Ranking 5 shapes of H₄³⁺

Shape I: Sites 1–4 are fixed in the xy plane at (0,1), (1,0), (2,1) and (4,1), with x in units of 0.9 and y in units of 0.9√3.
Shape II: Sites 1–4 are fixed in the xy plane at (0,1), (1,0), (1,1) and (2,1), in units of 1.8.
Shape III: Sites 1–4 are fixed at (0,0,0), (0,2,0), (1,1,0) and (2,1,1), in units of 1.8/√2.
Shape IV: Sites 1–4 are fixed at (0,1,0), (1,0,0), (1,1,1) and (2,2,1), in units of 1.8/√2.
Shape V: Sites 1–4 are fixed at (0,0,1), (0,2,1), (1,1,0) and (2,2,1), in units of 1.8/√3.
Each site holds a proton. An electron in ℝ³ has H = −½Δ − Σ Zᵢ/rᵢ in atomic units, Zᵢ being the 4 charges and rᵢ its distances to them. How do I, II, III, IV and V rank by the ground energy E, and by E + U with the nuclear repulsion U?

Bounds are rounded outwards (lower ones down, upper ones up). Differences and the percentage come from the printed bounds.

First, each one's point group, its repulsion, and the upper bound from an atomic orbital exp(−Zᵢrᵢ) on the best site:
I (Cs): U = 4/1.8 + 1/√9.72 + 1/3.6 is in [2.8207, 2.8208]. Site 3 feels the potential 3/1.8 ≈ 1.67, and gives E ≤ −2.03.
II (C₂v): U = 3/1.8 + 2/√6.48 + 1/3.6 is in [2.7301, 2.7302]. Site 3 is as in I.
III (Cs): U = 3/1.8 + 1/√6.48 + 2/√9.72 is in [2.7010, 2.7011]. Site 3 is as in I.
IV (Cs): U = 4/1.8 + 2/√9.72 is in [2.8637, 2.8638]. Site 3 is as in I.
V (Cs): U = 3/1.8 + 2/√4.32 + 1/√8.64 is in [2.9691, 2.9692]. Site 3 is as in I.

By Lieb's monotonicity theorem, E can't fall if none of the 6 distances shrinks.
E(IV) ≤ E(I): going from one to the other stretches R₁₄ from 3.12 to 3.6.
E(IV) ≤ E(III): going from one to the other stretches R₁₂ from 1.8 to 2.55.
E(V) ≤ E(II): going from one to the other stretches R₁₂ from 2.08 to 2.55, R₁₄ from 2.94 to 3.6 and R₂₄ from 2.08 to 2.55.
E(V) ≤ E(III): going from one to the other stretches R₁₂ from 2.08 to 2.55, R₁₄ from 2.94 to 3.12 and R₂₄ from 2.08 to 3.12.

Write E = −k²/2. Relative to −½Δ + k²/2, each k/rᵢ has the eigenvalue 1/n on the nth shell of Sturmians (hydrogen orbitals with exponent k) about its site. Raising these to 1/(N+1) past shell N can only strengthen the attraction, and dropping them only weaken it, so finite matrices enclose E (Birman–Schwinger). The table has these enclosures, and how many of the 10 pairs they order.
N | I | II | III | IV | V | by E | by E+U | time
2 | [−2.46, −1.70] | [−2.41, −1.64] | [−2.40, −1.62] | [−2.46, −1.73] | [−2.48, −1.81] | 0 | 0 | 50 ms
4 | [−2.261, −2.172] | [−2.218, −2.149] | [−2.206, −2.140] | [−2.284, −2.209] | [−2.341, −2.289] | 5 | 3 | 60 ms
6 | [−2.245, −2.222] | [−2.204, −2.183] | [−2.191, −2.171] | [−2.269, −2.248] | [−2.328, −2.310] | 9 | 8 | 0.1 s
8 | [−2.241, −2.230] | [−2.1992, −2.1894] | [−2.1867, −2.1769] | [−2.2650, −2.2554] | [−2.3241, −2.3155] | 10 | 10 | 0.3 s
12 | [−2.2378, −2.2341] | [−2.1968, −2.1934] | [−2.1842, −2.1808] | [−2.2627, −2.2593] | [−2.3220, −2.3192] | 10 | 10 | 4.3 s

With the best bounds above, the differences in E are IV − V in [0.0565, 0.0627], I − IV in [0.0215, 0.0286], II − I in [0.0373, 0.0444] and III − II in [0.0092, 0.0160]. So V < IV < I < II < III. The widest enclosure is 2.7% of the least difference between V and III, 0.135. The differences in E + U are II − III in [0.0130, 0.0200], I − II in [0.0461, 0.0534], IV − I in [0.0143, 0.0216] and V − IV in [0.0426, 0.0490]. So III < II < I < IV < V.